Inner projections for a two-electron quantum dot

Two electrons in ℝ² have H = ½(p₁² + p₂² + r₁² + r₂²) + V in oscillator units, with V = 10/r at distance r. In effective atomic units that is ω = 1/100. E is the third level with relative angular momentum 2 (a singlet) and an unexcited centre of mass.

Bounds are rounded outwards (lower ones down, upper ones up). Gaps come from the printed numbers.

Write the state as f(r) times the free r² exp(−r²/4). On f, H = 4 + K + V, and means ⟨…⟩ have the weight r⁵ exp(−r²/2). Here Krᵏ = k rᵏ − k(k + 4) rᵏ⁻², so Kr = −5/r + r, Kr² = −12 + 2r², Kr³ = −21r + 3r³ and Kr⁴ = −32r² + 4r⁴. Its levels are 0, 2, 4, 6, 8, 10, … ⟨Krᵏ⟩ = 0 and ⟨r⟩ = μ = (15/8)√(π/2) ≈ 2.349964 give ⟨r⁻¹⟩ = (1/5)μ, ⟨r²⟩ = 6, ⟨r³⟩ = 7μ, ⟨r⁴⟩ = 48, ⟨r⁵⟩ = 63μ, ⟨r⁶⟩ = 480, ⟨r⁷⟩ = 693μ, ⟨r⁸⟩ = 5760 and ⟨r⁹⟩ = 9009μ.

Schwarz's inequality gives V ≥ |g⟩⟨g|/⟨g²/V⟩ for any g. Choosing g = (K − ε)f makes this weaker repulsion solvable: it lifts as many of K's levels above ε as the quadratic form G = ⟨fg⟩ + ⟨g²/V⟩ has negative directions. Try f = 1 − (1/3)r² + (1/48)r⁴, with Kf = 4 − (4/3)r² + (1/12)r⁴ and 1/V = r/10:
⟨f²⟩ = ⟨1 − (2/3)r² + (11/72)r⁴ − (1/72)r⁶ + (1/2304)r⁸⟩ = 1 − 4 + 22/3 − 20/3 + 5/2 = 1/6
⟨rf²⟩ = ⟨r − (2/3)r³ + (11/72)r⁵ − (1/72)r⁷ + (1/2304)r⁹⟩ = μ − (14/3)μ + (77/8)μ − (77/8)μ + (1001/256)μ = (187/768)μ.
So G ≈ 0.057219(ε − 4)² − 0.16667(ε − 4), negative from 4.000 to 6.913. K's next level is 6, so this proves only E − 4 ≥ 6.

At ε = 7.542, two of four levels must be lifted:
f = 1 + 5.056r − 5.8705r² + 1.9502r³ − 0.20046r⁴
g ≈ −25.28/r + 62.904 − 74.0306r + 38.949r² − 8.85781r³ + 0.710029r⁴ (used unrounded)
⟨fg⟩ ≈ −1.146
⟨g²/V⟩ ≈ 0.7222;
f = 1 − 7.2533r + 9.6147r² − 3.9677r³ + 0.49812r⁴
g ≈ 36.2665/r − 122.918 + 130.773r − 69.2245r² + 18.0213r³ − 1.76434r⁴ (used unrounded)
⟨fg⟩ ≈ −4.970204
⟨g²/V⟩ ≈ 4.969911.
G ≈ [[−0.4238, 1.61×10⁻⁵], [1.61×10⁻⁵, −0.000293]] is negative definite, so E − 4 ≥ 7.542. Bazley's projection on 3, 4, 8, 16 and 32 of K's eigenfunctions gives 6.000, 7.5928, 7.59503, 7.595180 and 7.595223.

Building f from the first n of 1, r, r², …, with Rayleigh–Ritz in the same, encloses E − 4. Gaps are relative to V's shift of this level, about 3.60.
n | lower | upper | gap | time
6 | 7.591 | 7.603 | 0.33% | 20 ms
8 | 7.59523415 | 7.59523453 | 1.1×10⁻⁵% | 30 ms
12 | 7.59523441686 | 7.59523441687 | 2.8×10⁻¹⁰% | 60 ms
So 11.59523441686 ≤ E ≤ 11.59523441687.